Beyond T2 with three-electron density matrices: ketene (H₂CCO) with C1–H1 at 1.3 Å, (6e, 6o)

The model geometry is planar C2v, with these bond lengths in Å: C1–C2 1.32; C2–O 1.16; C1–H1, C1–H2 1.09. Angles: C1–C2–O 180°, H1–C1–C2 120°. From there C1–H1 is set to 1.3 Å, the pieces moving rigidly. H is the Coulomb Hamiltonian of 6 electrons in the 6 natural orbitals of a ¹A′ CASSCF/cc-pVDZ solution, with 8 inner orbitals (7 a′, 1 a″) kept full. This finite model is defined by its integrals in double precision, and its lower bounds say nothing about the continuum.

Orbitals (Cs labels; main atomic weights):
1 (a″): mixed π; O 2p 83%, C1 2p 9%
2 (a′): σ(C1–H1); C1 2p 39%, H1 1s 39%
3 (a′): in-plane π(C2–O); O 2p 67%, C2 2p 23%
4 (a′): in-plane π*(C2–O); C2 2p 53%, O 2p 25%
5 (a″): π*(C1–C2, C2–O); C2 2p 42%, C1 2p 21%, non-valence 25%
6 (a′): σ*(C1–H1); H1 1s 44%, C1 2p 29%

The determinant Φ with occupations |222000⟩ lies at −151.7125 hartree. E is H's lowest singlet eigenvalue, in millihartree (mEh) from there, and −E will be called the correlation energy. How much of the gap that the two-electron conditions leave do the four three-electron conditions close, and which of them matter?

Energy bounds are rounded outwards (lower ones down, upper ones up). The gaps and percentages that follow come from the printed numbers.

⟨H⟩ is linear in the one- and two-electron density matrices (the moments), so its minimum under conditions that every state obeys is a lower bound, here certified in interval arithmetic. The minimizing moments are called the optimum. With annihilators a, occupations n = a†a and their total N, ⟨B†B⟩ ≥ 0 for any linear combination B of monomials aa (D), a†a† (Q) or a†a (G). For aaa (T1) or a†aa (T2), the three-electron terms cancel in ⟨B†B + BB†⟩ ≥ 0. The moments are spin-invariant, and obey the sum rules ⟨X(N − 6)⟩ = ⟨XS_z⟩ = 0 for X = 1 or a†a.

Full CI (95 ¹A′ functions) gives a state Ψ with the leading weights |222000⟩ 0.946, |121110⟩ 0.013, |220200⟩ 0.013, |202002⟩ 0.0087, |022020⟩ 0.0067, |202101⟩ 0.0032. Ψ proves E ≤ −89.5789 and is numerically exact, so a lower bound's gap to that is its own slack. With two-electron moments alone:
conditions | E ≥ | gap | gap over −E | seconds
DQG | −92.41 | 2.8311 | 3.2% | 0.2
DQG+T1 | −90.943 | 1.3641 | 1.5% | 0.2
DQG+T1+T2 | −89.894 | 0.3151 | 0.35% | 0.9

T1 and T2 each ask only that a sum of two squares be positive. With three-electron moments as further unknowns, each square can be held positive alone: ⟨B†B⟩ ≥ 0 for B of type aaa (D3) and a†a†a† (Q3), which add up to T1, and a†aa (E3) and a†a†a (F3), which add up to T2. The sum rules, now also with X = a†a†aa, tie the 20 electron triples to the 15 pairs. The unknowns grow from 204 to 1,579, and the new conditions are matrices of these sizes, by spatial symmetry.
operators | a′ | a″
D3, Q3, spin 1/2 | 36 | 34
D3, Q3, spin 3/2 | 8 | 12
E3, F3, spin 1/2 | 112 | 104
E3, F3, spin 3/2 | 44 | 46

Each line below adds some of them to DQG+T1+T2. An eigenvalue is the least value of a condition's mean square over B with coefficients of norm 1, and the last column has those below −10⁻⁵ of the conditions left out, at the optimum found. That optimum is uncertified. Its three-electron moments do not enter ⟨H⟩ and need not be unique, so one violated inequality can sometimes be mended at no cost, even where the whole condition cannot.
added | E ≥ | gap over −E | share of the DQG+T1+T2 gap closed | seconds | eigenvalues
D3 and Q3 | −89.894 | 0.35% | 0% | 6.1 | E3 −0.0021, F3 −0.0023
E3 | −89.5850 | 0.0068% | 98% | 7.1 | Q3 −0.00016, F3 −0.00022
F3 | −89.5855 | 0.0074% | 98% | 7.2 | D3 −0.00010, E3 −0.00015
E3 and F3 | −89.5799 | 0.0011% | 99.7% | 9.6 | –
all four | −89.5798 | 0.0010% | 99.7% | 11 | –

With D3 and Q3, the optimum violates F3, for example on orbitals 1 [mixed π], 2 [σ(C1–H1)] and 3 [in-plane π(C2–O)]. Take B₁ = a†₁↑a†₃↑a₂↓ and B₂ = a†₁↑a†₂↑a₂↓.
rounded mean of | Ψ | optimum
B₁†B₁ = (1−n₁↑)n₂↓(1−n₃↑) = n₂↓ − n₁↑n₂↓ − n₂↓n₃↑ + n₁↑n₂↓n₃↑ | 0.003193 | 0.003258
B₂†B₂ = (1−n₁↑)(1−n₂↑)n₂↓ | 0.000099 | 0.000037
B₁†B₂ = −(1−n₁↑)n₂↓a†₂↑a₃↑ | 0.000459 | 0.000481
In the last column the cross term's size exceeds the Cauchy–Schwarz limit √(0.003258×0.000037) = 0.000347. For B = B₁ − 5B₂, ⟨B†B⟩ = 0.003258 + 25×0.000037 − 10×0.000481 = −0.000627, against 0.001078 in Ψ. T2 lets this pass, because the optimum's ⟨BB†⟩ is about 0.029, which makes up for it. Imposing this 2×2 block alone gains next to nothing.

The optima can be compared with Ψ. In this selection, n with no arrow counts both spins, and S is an orbital's spin.
rounded mean of | Ψ | all four | DQG+T1+T2 | DQG
n₁ | 1.969 | 1.969 | 1.968 | 1.967
n₂ | 1.969 | 1.969 | 1.969 | 1.967
n₃ | 1.951 | 1.951 | 1.951 | 1.947
n₄ | 0.051 | 0.051 | 0.051 | 0.055
n₅ | 0.030 | 0.030 | 0.032 | 0.033
n₆ | 0.030 | 0.030 | 0.030 | 0.031
a†₄↑a†₄↓a₃↓a₃↑ | −0.112 | −0.112 | −0.112 | −0.117
a†₆↑a†₆↓a₂↓a₂↑ | −0.095 | −0.095 | −0.095 | −0.100
a†₅↑a†₅↓a₁↓a₁↑ | −0.084 | −0.084 | −0.086 | −0.090
S₁·S₅ | −0.011 | −0.011 | −0.011 | −0.012
S₃·S₄ | −0.009 | −0.009 | −0.009 | −0.009

So −89.5798 ≤ E ≤ −89.5789. The three-electron conditions divide the gap by about 0.3151/0.0009 = 350, for 12 times the run time.